Local energies of the spin-½ Heisenberg comb with two-spin teeth

Each cell n ∈ ℤ has spins aₙ, bₙ and cₙ of length ½ (ħ = 1), and

H = Σₙ [aₙ·aₙ₊₁ + 0.25 aₙ·bₙ + 0.5 bₙ·cₙ].

Bound the ground-state energy per cell, e, by Barta's inequality with Jastrow functions.

Bounds are rounded outwards (lower ones down, upper ones and ⟨H⟩ up). Gaps come from the printed bounds.

Turning a₁, c₁, b₂, a₃, c₃, b₄, … by π about z leaves no positive off-diagonal element. The ground state is then nonnegative, so for any ψ > 0, e is an average of the local energy Hψ/ψ per cell over configurations, and at least its minimum. A pattern lists the sites in the order a₁, b₁, c₁, a₂, … and repeats.

For ψ = 1 the local energy is 0.4375 on ↑↑↑, −0.0625 on ↑↑↓, −0.3125 on ↑↓↑, 0.1875 on ↑↓↓, −1.1875 on ↑↑↓↓↑↓, −1.0625 on ↑↑↓↓↓↑ and −1.3125 on ↑↓↑↓↑↓, and a search of all patterns finds nothing lower than −1.3125.

For ψ = Πₙ u^(2 (aᶻₙbᶻₙ + aᶻₙcᶻₙ)) v^(2 bᶻₙcᶻₙ) w^(2 bᶻₙaᶻₙ₊₁) t^(2 cᶻₙaᶻₙ₊₁), lowering aᶻₙ and raising aᶻₙ₊₁ multiplies ψ by u^(−2bᶻₙ − 2cᶻₙ + 2bᶻₙ₊₁ + 2cᶻₙ₊₁) w^(−2bᶻₙ₋₁ + 2bᶻₙ) t^(−2cᶻₙ₋₁ + 2cᶻₙ); lowering aᶻₙ and raising bᶻₙ, by u^(−2cᶻₙ) v^(2cᶻₙ) w^(−2bᶻₙ₋₁ + 2aᶻₙ₊₁) t^(−2cᶻₙ₋₁); lowering bᶻₙ and raising cᶻₙ, by w^(−2aᶻₙ₊₁) t^(2aᶻₙ₊₁) (with the values before the move).

pattern | local energy | at u = 19/20, v = 3/22, w = 13/11, t = 19/17
↑↑↑ | 0.4375 | 0.4375
↑↑↓ | 0.1875 − 0.25w⁻¹t | −0.0489
↑↓↑ | 0.0625 − 0.125u⁻¹vw²t⁻¹ − 0.25wt⁻¹ | −0.2243
↑↓↓ | 0.3125 − 0.125uv⁻¹w²t | −1.0469
↑↑↓↓↓↑ | −0.3125 − 0.25wt⁻¹ − 0.5w²t⁻² | −1.1359
↑↓↑↓↑↓ | −0.4375 − 0.125u⁻¹vw⁻²t − 0.5w⁻²t² − 0.25w⁻¹t | −1.1355
↑↑↑↓↑↑↑↓↑↓↓↑↑↑↓↓↓↓↑↓↓↓↑↓↑↑↓↓↓↑ | −0.3625 − 0.1(u⁻²w²t⁻² + w⁻² + wt⁻¹ + w² + u²) − 0.025(u⁻¹vw⁻²t⁻¹ + uv⁻¹t) − 0.05w⁻¹t | −1.1379

Each piece of the local energy depends on at most eight consecutive spins, so a configuration is a path through overlapping words, and the lowest is a cycle. The table shows a few, including the lowest from a search of them all, the pattern ↑↑↑↓↑↑↑↓↑↓↓↑↑↑↓↓↓↓↑↓↓↓↑↓↑↑↓↓↓↑, so e ≥ −1.1379.

For ψ = Πₙ u^(2 aᶻₙbᶻₙ) v^(2 aᶻₙcᶻₙ) w^(2 aᶻₙaᶻₙ₊₁) t^(2 bᶻₙcᶻₙ), lowering aᶻₙ and raising aᶻₙ₊₁ multiplies ψ by u^(−2bᶻₙ + 2bᶻₙ₊₁) v^(−2cᶻₙ + 2cᶻₙ₊₁) w^(−2aᶻₙ₋₁ + 2aᶻₙ₊₂); lowering aᶻₙ and raising bᶻₙ, by v^(−2cᶻₙ) w^(−2aᶻₙ₋₁ − 2aᶻₙ₊₁) t^(2cᶻₙ); lowering bᶻₙ and raising cᶻₙ, by u^(−2aᶻₙ) v^(2aᶻₙ).

pattern | local energy | at u = 4/5, v = 5/6, w = 5/7, t = 1/6
↑↑↑ | 0.4375 | 0.4375
↑↑↓ | 0.1875 − 0.25u⁻¹v | −0.0729
↑↓↑ | 0.0625 − 0.125v⁻¹w⁻²t − 0.25uv⁻¹ | −0.2265
↑↓↓ | 0.3125 − 0.125vw⁻²t⁻¹ | −0.9125
↑↑↓↓↑↓ | −0.375 − 0.125(u⁻¹v + uv⁻¹) − 0.0625v⁻¹w²t − 0.5w² | −0.8867
↑↑↓↓↓↑ | −0.3125 − 0.5u⁻²v²w² − 0.25u⁻¹v | −0.8497
↑↓↑↓↑↓ | −0.4375 − 0.125v⁻¹w²t − 0.25uv⁻¹ − 0.5u²v⁻²w² | −0.9254

With words of ten spins, the search finds no cycle below the pattern ↑↓↑↓↑↓, so e ≥ −0.9254.

A matrix-product state of bond dimension 32 gives e ≤ −0.827. Each row below optimizes one factor for every product of z components of its type and of even degree. Distances count places in the order above. The factors printed above were simplified, so a row of the same type can do better. A gap is the distance to −0.827 as a fraction of |e| ≈ 0.827.

products | factors | e ≥ | gap | some lowest patterns | ⟨H⟩ in ψ | time
pairs, distance ≤ 1 | 3 | −1.144 | 38% | ↑↑↓↓↓↑, ↑↓↑↓↑↑, ↑↓↑↓↑↓ | −0.631 | 0.02 s
pairs, distance ≤ 2 | 6 | −1.135 | 37% | ↑↑↓↓↓↑, ↑↓↑↓↑↓, ↑↓↑↓↓↑ | −0.631 | 0.03 s
pairs, distance ≤ 3 | 9 | −0.893 | 8.0% | ↑↓↓, ↓↑↑, ↑↑↓↓↓↑ | −0.761 | 0.06 s
pairs, distance ≤ 4 | 12 | −0.888 | 7.4% | ↑↑↓↓↓↑, ↑↓↑↓↑↓, ↑↓↑↓↓↑ | −0.763 | 0.2 s
pairs, distance ≤ 5 | 15 | −0.887 | 7.3% | ↓↑↑, ↑↑↑↑↑↑↓↓↓↓↓↓, ↑↑↓↑↑↓↓↓↑↓↓↑ | −0.763 | 0.9 s
degree ≤ 4, distance ≤ 3 | 12 | −0.892 | 7.9% | ↑↑↑↓↓↓, ↑↑↓↓↑↓, ↑↑↓↓↓↑ | −0.761 | 0.2 s
degree ≤ 4, distance ≤ 4 | 24 | −0.887 | 7.3% | ↑↑↓↓↑↓, ↑↑↓↓↓↑, ↑↓↑↓↑↓ | −0.763 | 1 s

So local energies and that state give −0.887 ≤ e ≤ −0.827. The lower bound comes from the optimized factors of the row “degree ≤ 4, distance ≤ 4”, by a separate certificate that is not printed. For comparison, locally translation-invariant density matrices on eleven spins give e ≥ −0.883 (1 s). Altogether, with those density matrices, −0.883 ≤ e ≤ −0.827.